Bounds on ground-state correlations in the attractive Hubbard model on the triangular tube at n = 2/9

Spin-½ electrons move on an infinite one-dimensional lattice with sites A, B and C in each cell. Each cell's bonds, with the far end's cell offset in brackets, are of two types:
  α (legs): A–A(1), B–B(1), C–C(1), with t = 1
  β (rungs): A–B, A–C, B–C, with t = 0.5
Each site has four bonds.

  H = −Σ_bonds t T_ij + Σ_sites U d_i,

with T_ij = Σ_σ (c†_iσ c_jσ + h.c.), n_i = n_i↑ + n_i↓ and d_i = n_i↑ n_i↓. Here U = −4. There are n = 2/9 electrons per site, or 2/3 per cell, and e is the ground-state energy per site. What can be proved about ⟨d(A0)⟩ and ⟨T(A0,A1)⟩ and about other local means, in any ground state averaged over the translations and point symmetries of H? Sites are named by position, so B1 is site B of cell 1.

Bounds and proved ranges are rounded outwards (lower ends down, upper ends up), and a tiny safety margin can shift even round values. Percentages and ratios come from the printed numbers.

Averaging also over spin rotations changes none of the means bounded here. The state's expectation values (moments) have the given density, and obey four more kinds of constraint. Minimizing and maximizing a mean over all symmetric moments that do so is a semidefinite program, whose dual certifies the range.

Positivity: ⟨O†O⟩ ≥ 0 for every O on one bond, and for all linear combinations of the following. Operators are taken from windows: those of radius 0 to 3, counted in bonds, around the sites A0 B0 hold 2, 7, 13 and 19 sites. The largest supplies c_i; b_i. That of radius 1 supplies S_i; {n_i, n_i²}; c_i c_i; c†_i c_j; c_i c_j; ñ_i c_j; S_i c_j; c†_i c_j c_j; S_i S_j; S_i c_l. Here a pair i, j is a bond; l is two bonds from i; ñ_i = n_i − 1; b_iσ = (2n_i,−σ − 1)c_iσ; S is the spin. Adjoints and all spin components are included. Positivity is also imposed for all O on the sites A0 B0 A1 B1. These involve 848 moments and give e ≥ −0.7268.

Energy: a ground state lies below every trial state. Uncorrelated sites, filled at random so as to minimize just the on-site terms, have energy −4/9. A BCS state (on-site pair amplitudes up to 0.22) gives e ≤ −0.6833. Matrix-product states of bond dimension 16, 40 and 100 give e ≤ −0.6995, −0.7043 and −0.7052. So the moments' energy is held below −0.7052.

Stationarity: ⟨[H, O]⟩ = 0 for every number-conserving O. A search among O of low degree gave eleven independent equations with no new moments, raising the bound to −0.7266. Examples follow. We write P_ij = c†_i↑ c†_i↓ c_j↓ c_j↑ + h.c., X_ij = Σ_σ (c†_iσ c_jσ + h.c.) n_i,−σ, Y_ij = Σ_σ (c†_iσ c_jσ + h.c.)(n_i,−σ − n_j,−σ)², S_ij = ½ c†_i σ c_j + h.c. (σ being the Pauli matrices) and R_kij = c†_k↑ c†_k↓ (c_i↓ c_j↑ + c_j↓ c_i↑) + h.c.
O = Σ_σ n_i,−σ c†_iσ c_jσ − h.c., with i = A2, j = A1, gives after merging equivalent terms
  4⟨d(A1)⟩ − ⟨n(A1) n(A2)⟩ + 4⟨S(A1)·S(A2)⟩ + 2⟨P(A1,A2)⟩ − 2⟨Y(A1,A2)⟩ + ⟨X(A1,B2)⟩ + ⟨X(A0,A2)⟩ − 0.5⟨n(A2) T(A1,B2)⟩ + 2⟨S(A2)·S(A1,B2)⟩ + ⟨R(A2,A1,B2)⟩ − 0.5⟨n(A2) T(A1,A3)⟩ + 2⟨S(A2)·S(A1,A3)⟩ + ⟨R(A2,A1,A3)⟩ = 0.
From the best trial state's unrounded means these terms are about 0.22388, −0.03119, −0.05960, 0.18464, −0.35916, 0.04944, 0.02993, −0.01611, −0.04868, 0.04963, −0.01091, −0.05646 and 0.04508, with sum 0.00049. Without stationarity, the moments found at the lowest and highest ⟨d(A0)⟩ make it −0.14 and 0.21.
O = Σ_σ n_i,−σ c†_iσ c_jσ − h.c., with i = B0, j = A0, gives after merging equivalent terms
  2⟨d(A0)⟩ − 0.5⟨n(A0) n(B0)⟩ + 2⟨S(A0)·S(B0)⟩ + ⟨P(A0,B0)⟩ + 0.5⟨X(A0,B0)⟩ − 2⟨Y(A0,B0)⟩ + 2⟨X(A0,B1)⟩ − 0.25⟨n(A0) T(B0,C0)⟩ + ⟨S(A0)·S(B0,C0)⟩ + 0.5⟨R(A0,B0,C0)⟩ − ⟨n(B0) T(A0,B1)⟩ + 4⟨S(B0)·S(A0,B1)⟩ + 2⟨R(B0,A0,B1)⟩ = 0.
From the best trial state's unrounded means these terms are about 0.11, −0.01, −0.02, 0.11, 0.04, −0.31, 0.10, −0.01, −0.02, 0.04, −0.03, −0.10 and 0.10, which cancel to two decimals. Without stationarity, the moments found at the lowest and highest ⟨d(A0)⟩ make it −0.12 and 0.14.

Stability: the state is a ground state of H − μN for some chemical potential μ, so ⟨O†[H − μN, O]⟩ ≥ 0. This is imposed for linear combinations of one-site operators from the window of radius 1. Since μ is unknown, they have to conserve N. For Hermitian O it is the sum rule ⟨[O, [H, O]]⟩ ≥ 0:
  O = d(A0) gives ⟨X(A0,B0)⟩ + 2⟨X(A0,A1)⟩ ≥ 0;
  O = n(A0) gives ⟨T(A0,B0)⟩ + 2⟨T(A0,A1)⟩ ≥ 0.

The table has the proved ranges as constraints are added, and then as some are weakened again.
constraints | ⟨d(A0)⟩ | ⟨T(A0,A1)⟩ | seconds
single bonds and energy | 0.0096 to 0.1060 | 0.168 to 0.445 | 0.1
positivity and energy | 0.0305 to 0.0785 | 0.261 to 0.396 | 14
+ stationarity | 0.0367 to 0.0690 | 0.284 to 0.379 | 11
+ stability | 0.0367 to 0.0690 | 0.284 to 0.379 | 10
all four, with the mean-field ceiling −0.6833 | 0.0284 to 0.0755 | 0.247 to 0.390 | 10
no energy ceiling | 0.0000 to 0.1112 | −0.001 to 0.445 | 10
no energy ceiling and no stability | 0.0000 to 0.1112 | −0.445 to 0.445 | 10
For ⟨d(A0)⟩, stationarity narrows the range by 33%. With no ceiling it is 3.4 times as wide. For ⟨T(A0,A1)⟩, stationarity narrows the range by 30%. With no ceiling it is 4.7 times as wide, and there stability cuts 50% of the range.

With all constraints, the proved ranges are these, beside uncertified values.
mean | bonds apart | proved range | best trial state | mean field
⟨d(A0)⟩ | 0 | 0.0367 to 0.0690 | 0.0560 | 0.0584
⟨T(A0,A1)⟩ | 1 | 0.284 to 0.379 | 0.318 | 0.312
⟨T(A0,B0)⟩ | 1 | 0.194 to 0.392 | 0.327 | 0.275
⟨T(A0,B1)⟩ | 2 | 0.151 to 0.341 | 0.255 | 0.207
⟨T(A0,A2)⟩ | 2 | 0.060 to 0.307 | 0.149 | 0.149
⟨S(A0)·S(A1)⟩ | 1 | −0.025 to −0.009 | −0.015 | −0.017
⟨S(A0)·S(B0)⟩ | 1 | −0.018 to −0.002 | −0.010 | −0.009
⟨S(A0)·S(A2)⟩ | 2 | −0.028 to 0.013 | −0.002 | −0.002
⟨S(A0)·S(B1)⟩ | 2 | −0.015 to 0.003 | −0.005 | −0.004
⟨n(A0) n(A1)⟩ | 1 | 0.015 to 0.111 | 0.031 | 0.047
⟨n(A0) n(B0)⟩ | 1 | 0.006 to 0.134 | 0.017 | 0.043
⟨n(A0) n(B1)⟩ | 2 | 0.002 to 0.158 | 0.022 | 0.044
⟨n(A0) n(A2)⟩ | 2 | 0.000 to 0.250 | 0.040 | 0.047
⟨P(A0,B0)⟩ | 1 | −0.012 to 0.136 | 0.109 | 0.102
⟨P(A0,A1)⟩ | 1 | 0.032 to 0.137 | 0.092 | 0.104

The sign of the spin correlation is antiferromagnetic for ⟨S(A0)·S(A1)⟩ and ⟨S(A0)·S(B0)⟩, and left open for ⟨S(A0)·S(A2)⟩ and ⟨S(A0)·S(B1)⟩. The ranges exclude none of the mean-field values. The energy itself is known to 8.2% of the 0.2608 gained over the uncorrelated sites: −0.7266 ≤ e ≤ −0.7052.